Boundary terms in a cluster bound for the spinless t–V model on the square lattice of columnar dimers at n = 1/2

Spinless fermions move on an infinite two-dimensional lattice with sites A and B in each cell. Each cell's bonds, with the far end's cell offset in brackets, are of three types:
  α (dimers): A–B, with t = 1, V = 1.5
  β (between dimers): B–A(1,0), with t = 0.3, V = 0.45
  γ (between dimers): A–A(0,1), B–B(0,1), with t = 0.3, V = 0.45
Each site has four bonds.

  H = Σ_bonds [−t T_ij + V q_i q_j],

with T_ij = c†_i c_j + h.c. and q_i = n_i − ½. There are n = 1/2 fermions per site, or 1 per cell, and e is the ground-state energy per site.

Take the cluster A00 B00 A01 B01 A02 B02 A11, with sites numbered 1 to 7 in that order. Sites are named by position, so B10 is site B of cell (1,0). Which equalities between the means of equivalent operators raise its lower bound on e most, starting from equal weights?

Bounds are rounded outwards (lower ones down, upper ones up). Gaps and percentages come from the printed numbers.

Averaging a ground state over the lattice's symmetries keeps its energy and gives equivalent terms equal means. All sites are equivalent. So if a cluster operator h has the same total coefficient, for each type of term, as one cell of H, then 2e = ⟨h⟩, which is at least the lowest level λ of h over all sectors of particle number. Particle–hole symmetry makes a chemical potential unnecessary. A cluster's means refer to the lowest state of h, or to a mixture if there are several. The cluster has the bonds α 12 34 56, β 47, γ 13 24 35 46. Equal weights give
  h = −(1/3)(T_12 + T_34 + T_56) − 0.3 T_47 − 0.15(T_13 + T_24 + T_35 + T_46) + 0.5(q_1 q_2 + q_3 q_4 + q_5 q_6) + 0.45 q_4 q_7 + 0.225(q_1 q_3 + q_2 q_4 + q_3 q_5 + q_4 q_6),
and e ≥ −0.7708. The largest sector has 35 states. Some of the means that should agree are (uncertified)
  T_12 0.954, T_34 0.625;
  q_1 q_2 −0.240, q_3 q_4 −0.154;
  T_13 0.135, T_24 0.048.

Upper bounds come from trial states. Uncorrelated sites, filled at random, have energy 0. A Hartree–Fock state with about equal densities on all sites gives e ≤ −0.6943. Separate strips holding 5/6 of the bonds, in matrix-product states of bond dimension 50, give e ≤ −0.7005. A gap is the distance from a lower bound to −0.7005, relative to the energy 0.7005 gained over the uncorrelated sites.

If operators F and G are equivalent in the lattice, a multiple of F − G may be added to h, and the best one forces ⟨F⟩ = ⟨G⟩. Below, operators are averaged over the permutations generated by (1 5)(2 6). For the five types of operator whose means disagree most, among simple ones on up to three orbitals, imposing just the most violated relation gives
  T_12 − T_34, with mean 0.329: e ≥ −0.7335;
  T_13 − T_24, with mean 0.087: e ≥ −0.7698;
  q_3 q_4 − q_1 q_2, with mean 0.086: e ≥ −0.7394;
  q_4 T_23 − q_1 T_23, with mean 0.051: e ≥ −0.7688;
  q_2 q_4 − q_1 q_3, with mean 0.013: e ≥ −0.7697.
Each step below makes such trials and keeps the best, reoptimizing all coefficients. An arrow is a translation, and ~ another symmetry.
step | F | G | their sites | ⟨F⟩, ⟨G⟩ before | both after | lower bound | its rise as a share of the starting gap
1 | T_12 | T_34 | A00 B00 → A01 B01 | 0.954, 0.625 | 0.870 | −0.7335 | 53%
2 | q_3 q_4 | q_1 q_2 | A01 B01 → A00 B00 | −0.214, −0.239 | −0.225 | −0.7275 | 8.5%
3 | q_2 q_4 | q_1 q_3 | B00 B01 ~ A00 A01 | −0.040, −0.050 | −0.043 | −0.7258 | 2.4%
4 | q_4 T_23 | q_3 T_14 | B01 B00 A01 ~ A01 A00 B01 | −0.005, −0.036 | −0.019 | −0.7248 | 1.4%
5 | q_2 q_6 | q_1 q_5 | B00 B02 ~ A00 A02 | 0.035, 0.032 | 0.033 | −0.7247 | 0.1%

At step 2 the largest mismatch, 0.076 between T_13 and T_24, would have gained 0.0009, against 0.0060 for the one kept. Steps 4 and 5 bring in operators that h did not contain. Rounded to three decimals, the final certificate adds to h
  0.466(T_12 − T_34) + 0.907(q_3 q_4 − q_1 q_2) + 0.714(q_2 q_4 − q_1 q_3) + 0.125(q_4 T_23 − q_3 T_14) + 0.03(q_2 q_6 − q_1 q_5).
With 0, 1, 2, … fermions the lowest levels are about 0.71, −1.32, −1.38, −1.449, −1.449, −1.38, −1.32, 0.71. The proved minimum gives e ≥ −1.4494/2 = −0.7247.

Optimizing the weights of H's terms imposes 4 relations and gives −0.7248. Whole families add to that:
family | more relations | lower bound | share of that gap closed
+ q_k T_ij | 8 | −0.7247 | 0.4%
+ q_i q_j | 2 | −0.7247 | 0.4%
+ the families on up to two orbitals together | 2 | −0.7247 | 0.4%
+ the families on up to three orbitals together | 10 | −0.7247 | 0.4%
The single families' largest mismatches at the optimized weights are q_2 T_15 0.021 against q_1 T_26 0.017; q_2 q_6 0.035 against q_1 q_5 0.031.
The last row took <0.1 s from a warm start, and the five chosen relations reach 100% of its gain over their starting point.

The gap 0.0242 of the best bound splits among the terms of H by the difference of their uncertified means:
term | coefficient per site | mean in the bound | in the best trial state | part of the gap
T_ij on α bonds | −0.5 | 0.9132 | 0.9780 | −0.0324
q_i q_j on α bonds | 0.75 | −0.2293 | −0.2459 | −0.0125
T_ij on β bonds | −0.15 | 0.2931 | 0.0937 | 0.0299
q_i q_j on β bonds | 0.225 | −0.0701 | −0.0185 | 0.0116
T_ij on γ bonds | −0.3 | 0.0586 | 0.0009 | 0.0173
q_i q_j on γ bonds | 0.45 | −0.0416 | −0.0192 | 0.0101
These approximate parts add up to 0.0240.

Result: −0.7247 ≤ e ≤ −0.7005, a gap of 3.5%. The lower bound comes from step 5, as worked above.